Be₂⁷⁺ at a bond length of 2, lowest δg state: finding a lower bound with a short, complete proof

An electron moves around two fixed nuclei on the z axis: A, of charge 4, at z = −1, and B, of charge 4, at z = 1. Its distances are a from A and b from B. E is the lowest level with angular momentum 2 about the z axis. In atomic units, without the constant Coulomb energy between A and B,
  H = −∇²/2 + V, with V = −4/a − 4/b.
A large variational calculation gives a computed E, which guides the searches but is not used in the proofs. The task is to prove a lower bound without a basis set, and to find an upper bound.

Use the prolate spheroidal coordinates λ = (a + b)/2 and μ = (a − b)/2, and let p = λ² − μ², so that λ ≥ 1, −1 ≤ μ ≤ 1 and V = −8λ/p. The lowest state is unique and has no nodes beyond those that its symmetry forces, so it is χ times a function of λ and μ that is even in μ, where χ = (x + iy)². As ∇²χ = 0, ∇²(χf) = χΔf, where Δf = ∇²f + 2∇χ·∇f/χ. Then
  |∇λ|² = (λ² − 1)/p, |∇μ|² = (1 − μ²)/p, ∇λ·∇μ = 0, Δλ = 6λ/p, Δμ = −6μ/p.

The local energy of φ = χ exp(−S) is
  W = Hφ/φ = V + ΔS/2 − |∇S|²/2.
For any state ψ of this form, integration by parts gives ⟨ψ|H − W|ψ⟩ = ∫|∇ψ − ψ∇φ/φ|²/2 ≥ 0, so E ≥ inf W (Barta's inequality). Here S must be finite inside the region. It may have cusps, but no kink across a surface, which would add a delta function to W. To be checked by hand, the proof must be short, so allow at most 25 terms in the numerator of W minus a constant, as one fraction in λ and μ. Limits are for ε → 0⁺. Proved bounds are rounded outwards, the window comes from the printed bounds, and its percentage is rounded up.

A beam search adds simple terms to S one at a time, within that limit, with constants sized from the variational calculation. At each step it keeps up to three forms of S, judged by their gap to the computed E and the length of the numerator, and in all it tries about 60. The steps below retrace the start of the winning form, and show in hindsight that all but the last fall short of the final bound. Each new term is compared with others that are picked afterwards, from those that do clearly worse, or from the best few of those that are too long for the search.

Start with S = αλ, for which
  W = −α²(λ² − 1)/(2p) + (3α − 8)λ/p.
A search over simple configurations finds one that bounds inf W from above.
  At λ = 2, μ = 1 (on the axis, 1.0 from B), W is W₁ = −α²/2 + 2α − 16/3.
So inf W ≤ W₁ = −10/3 − (α − 2)²/2. Whatever the coefficients, that is at most −3.33.

Some candidates for a term βf, with all the coefficients optimized (computed):
  f | terms in the numerator | best β | inf W
  ln(3 + μ) + ln(3 − μ) | 10 | 3.6 | −2.61
  μ⁴/λ² | 12 | −1.6 | −2.80
Another candidate within the limit, μ²/(5 + λ), does better at this step. But the winning form has f = ln(3 + μ) + ln(3 − μ), for which Δf = (−6μ/(3 + μ) − (1 − μ²)/(3 + μ)² + 6μ/(3 − μ) − (1 − μ²)/(3 − μ)²)/p, so that S = αλ + β(ln(3 + μ) + ln(3 − μ)) and
  W = −α²(λ² − 1)/(2p) + (3α − 8)λ/p − 3βμ/(p(3 + μ)) − β(1 − μ²)/(2p(3 + μ)²) + 3βμ/(p(3 − μ)) − β(1 − μ²)/(2p(3 − μ)²) − (1 − μ²)(β/(3 + μ) − β/(3 − μ))²/(2p).
A search over simple configurations finds a few that bound inf W from above.
  At λ = 2, μ = 0.5 (1.5 from B), W is W₁ = −2α²/5 − 8β²/6125 + 8α/5 + 132β/6125 − 64/15.
  At λ = 2, μ = 0 (in the midplane), W is W₂ = −3α²/8 + 3α/2 − β/36 − 4.
So inf W ≤ 2W₁/3 + W₂/3 = −47α²/120 − 16β²/18375 + 47α/30 + 3379β/661500 − 188/45, which is concave. Whatever the coefficients, that is at most −2.603.

Some candidates for a term γf, with all the coefficients optimized (computed):
  f | terms in the numerator | best γ | inf W
  μ⁴/λ² | 28 | 0.053 | −2.607
  ln(0.3 + μ²) | 16 | −0.015 | −2.605
  ln(1 + λ) | 14 | −0.60 | −2.582
  ln(1.5 + μ) + ln(1.5 − μ) | 16 | −0.29 | −2.605
  1/λ | 22 | 0.17 | −2.592
The winning form has f = ln(1 + λ), for which Δf = (6λ/(1 + λ) − (λ² − 1)/(1 + λ)²)/p, so that S = αλ + β(ln(3 + μ) + ln(3 − μ)) + γ ln(1 + λ).
The winning form has one more term, ln(0.3 + μ²), which raises inf W to about −2.5782 (computed). But no short proof is found beyond this step, so stop here.
This step's optimum has α ≈ 2.27, β ≈ 3.59 and γ ≈ −0.604. To leave room to round the coefficients, aim for E ≥ −2.584.

Round the coefficients to fractions one at a time, optimizing the rest again. Repeat with larger denominators, and keep the shortest proof found. With S = 2.27λ + 3.58(ln(3 + μ) + ln(3 − μ)) − 0.6 ln(1 + λ),
  p(V + 2.584) = 2.584λ² − 8λ − 2.584μ²
  pΔS/2 = 6.81λ − 1.8λ/(1 + λ) + 0.3(λ² − 1)/(1 + λ)² − 10.74μ/(3 + μ) − 1.79(1 − μ²)/(3 + μ)² + 10.74μ/(3 − μ) − 1.79(1 − μ²)/(3 − μ)²
  p|∇S|²/2 = 0.5(2.27 − 0.6/(1 + λ))²(λ² − 1) + 0.5(1 − μ²)(3.58/(3 + μ) − 3.58/(3 − μ))²
The variables separate, as p(W + 2.584) = F + G with
  F = −1.19λ + 2.584λ² − 1.8λ/(1 + λ) + 0.3(λ² − 1)/(1 + λ)² − 0.5(2.27 − 0.6/(1 + λ))²(λ² − 1)
  G = −2.584μ² − 10.74μ/(3 + μ) − 1.79(1 − μ²)/(3 + μ)² + 10.74μ/(3 − μ) − 1.79(1 − μ²)/(3 − μ)² − 0.5(1 − μ²)(3.58/(3 + μ) − 3.58/(3 − μ))²
Numerically, F is lowest near λ = 1.80, at 0.4257, and G near μ = 0.44, at −0.4219. As p > 0, it is enough to prove F ≥ 0.424 and G ≥ −0.424.
Clearing the denominators of F,
  N = 20000(1 + λ)(F − 0.424) = 13409 − 14351λ + 3591λ² + 151λ³
Put λ = 1 + v, with v ≥ 0. Then
  N = 2800 − 6716v + 4044v² + 151v³
Rounding each coefficient down gives N ≥ Q, where
  Q = 2800 − 6720v + 4040v² + 151v³
    Its terms come closest to cancelling near v = 0.81, so try simple squares, including some that are small there, and choose among them by linear programming:
    = 3(4 − 5v)²(57 + 2v) + 64 + 24v + 5v² + v³
Clearing the denominators of G,
  M = 1250(0.424 + G)(9 − μ²)² = 2655 − 25761μ² + 68336μ⁴ − 3230μ⁶
Using the symmetry, take 0 ≤ μ ≤ 1. Then rounding each coefficient down gives M ≥ 10R, where
  R = 265 − 2580μ² + 6830μ⁴ − 323μ⁶
    Its terms come closest to cancelling near μ² = 0.2, so try simple squares, including some that are small there, and choose among them by linear programming:
    = 260(1 − 5μ²)² + 323μ⁴(1 − μ²) + 5 + 20μ² + 7μ⁴
In the final forms, every term is a product of squares and of factors that are nonnegative in the allowed ranges, so W ≥ −2.584 everywhere, and E ≥ −2.584.

For an upper bound, try ψ = χP exp(−S), with S = αλ and P a polynomial. With the parameters optimized (computed), a constant polynomial gives −2.5631.
For one more term in it, seven candidates are tried. The best, and a few of those that do clearly worse, would give:
  λ³: −2.5635
  λμ²: −2.5703
  μ²: −2.5711
Keep μ².

Take S = 25λ/12 and P = 5 + 2μ². By the variational principle E ≤ ⟨WP² + |∇P|²/2⟩/⟨P²⟩, where ⟨X⟩ is the mean of X with weight |χ|² exp(−2S). Here
  W = V + ΔS/2 − |∇S|²/2 = (625 − 504λ − 625λ²)/(288p)
  P² = 25 + 20μ² + 4μ⁴
  |∇P|²/2 = 8(μ² − μ⁴)/p
The volume element times |χ|² is proportional to (1 − μ²)²(λ² − 1)²(λ² − μ²), with μ from 0 to 1 and λ from 1 to ∞. Every integrand is then a polynomial times exp(−kλ), and the integrals Aₙ of λⁿ exp(−kλ) obey Aₙ = A₀ + nAₙ₋₁/k. This gives ⟨1/p⟩ ≈ 0.2834, ⟨λ/p⟩ ≈ 0.5258, ⟨λ²/p⟩ ≈ 1.040, ⟨μ²/p⟩ ≈ 0.04049, ⟨λμ²/p⟩ ≈ 0.07511, ⟨μ²⟩ ≈ 0.1351, ⟨λ²μ²/p⟩ ≈ 0.1486, ⟨μ⁴/p⟩ ≈ 0.01350, ⟨λμ⁴/p⟩ ≈ 0.02504, ⟨μ⁴⟩ ≈ 0.04341 and ⟨λ²μ⁴/p⟩ ≈ 0.04955.
With the exact means, ⟨P²⟩ ≈ 27.8766 and ⟨WP² + |∇P|²/2⟩ ≈ −71.6711, which proves E ≤ −2.5710.

Together, −2.584 ≤ E ≤ −2.5710, a window of 0.013. The continuum for this symmetry starts at 0, so the state is bound, and the window is at most 0.51% of its binding energy.